How low can the lattice energy of rigid-ion Na₂Te be, over all crystal structures?

Ions are modelled as classical hard spheres with central point charges: Na⁺ of radius 1 Å and Te²⁻ of radius 2.2 Å. Two ions that don't overlap have the energy Z_i Z_j/r, with r in Å, so the unit is e²/(4πε₀ Å), about 14.4 eV. The radii only define a model, which needn't reproduce a real compound. Bound E₀, the infimum of the Ewald energy per formula unit over all periodic arrangements with the composition Na₂Te, at any density and with any cell.

Bounds are rounded outwards (lower ones down, upper ones up). Gaps and the bounds on M come from the printed energy bounds.

Onsager spreads each charge over its ion's surface. By Newton's theorem no pair energy changes, and the total with the self-energies Z²/(2R) is a nonnegative field energy. So E₀ ≥ −(2/1 + 4/2.2)/2 ≈ −(2 + 1.8182)/2 ≥ −1.910. Shells of like sign may overlap, since that only lowers their repulsion. So the cations' shells can grow by δ if the anions' shrink by δ. The best δ solves 2/(1 + δ)² = 4/(2.2 − δ)², and δ = 0.33 gives E₀ ≥ −(2/1.33 + 4/1.87)/2 ≈ −(1.5038 + 2.139)/2 ≥ −1.822.

The contact distances are Na–Na 2, Na–Te 3.2, Te–Te 4.4, and the radius ratio is 0.45. Each structure type (or its antitype) below has its free parameters tuned within a range and is shrunk until ions touch. Only the lowest six of seven types, and their nearest shells, are listed.
type | Te around Na | touching, to 0.5% | volume (Å³) | E, at most
fluorite | 4 at 3.20, 12 at 6.13 | Na–Te | 101 | −1.5746
rutile (c/a = 0.71) | 3 at 3.20–3.21, 2 at 5.45 | Na–Te | 134 | −1.5033
anatase (c/a = 2.76) | 3 at 3.20–3.21, 4 at 6.74 | Na–Te | 155 | −1.4995
CdI₂ (c/a = 1.22) | 3 at 3.20, 3 at 5.97 | Na–Te | 147 | −1.4841
AlB₂ (c/a = 1) | 6 at 3.36, 6 at 5.54 | Te–Te | 73.8 | −1.4340
ideal cristobalite | 2 at 3.20, 6 at 8.05 | Na–Te | 404 | −1.3916
The first is Fm-3m with a = 7.390, Te at (0, 0, 0), Na at (1/4, 1/4, 1/4).
The fluorite type lies 0.2474 above the better smearing bound. No shells overlap in it, so all of that is field energy.

More generally, replace each pair energy by a smooth h_ij(r) that is no larger beyond contact. If the matrix of Fourier transforms ĥ_ij(k) is positive semidefinite, the sum of h over all pairs and self-pairs is a sum of squares over k, so E₀ ≥ −[2h_NaNa(0) + h_TeTe(0)]/2. A semidefinite program takes h_ij as a Gaussian-smoothed pair energy plus a polynomial in r² times a Gaussian, and interval arithmetic verifies it. Its dual is the relaxed optimum, a set of neighbour shells (uncertified, and counted only above 0.02 neighbours) that no crystal need have. Gaps are relative to the best lattice energy found.
method | Te touching Na | h_NaNa(0), h_TeTe(0) | lower bound | gap | seconds (per Gaussian width)
ionic radii | – | 1.0000, 1.8182 | −1.910 | 21% | –
shifted radii | – | 0.752, 2.139 | −1.822 | 16% | –
degree 3 | 5.86 | 0.6426, 2.0486 | −1.6669 | 5.9% | 0.3
degree 7 | 5.39 | 0.6598, 1.9467 | −1.6332 | 3.7% | 0.4
degree 15 | 5.35 | 0.6594, 1.9415 | −1.6302 | 3.5% | 0.9
degree 23 | 5.34 | 0.6592, 1.9418 | −1.6301 | 3.5% | 1.8
So −1.6301 ≤ E₀ ≤ −1.5746.

nearest shells | relaxed optimum | fluorite type
Na around Na | 9.05 at 3.53, 18.5 at 5.52 | 6 at 3.70, 12 at 5.23
Te around Na | 5.34 at 3.20, 13.9 at 6.02 | 4 at 3.20, 12 at 6.13
Te around Te | 12.1 at 4.75, 6.41 at 6.66 | 12 at 5.23, 6 at 7.39
Without the hard cores between like charges, the gap grows by less than a hundredth of itself.

Write E = −2M/3.2, so that M is the Madelung constant at the contact distance. The fluorite type has M ≥ 2.5193, and no arrangement of these ions has M > 2.6082.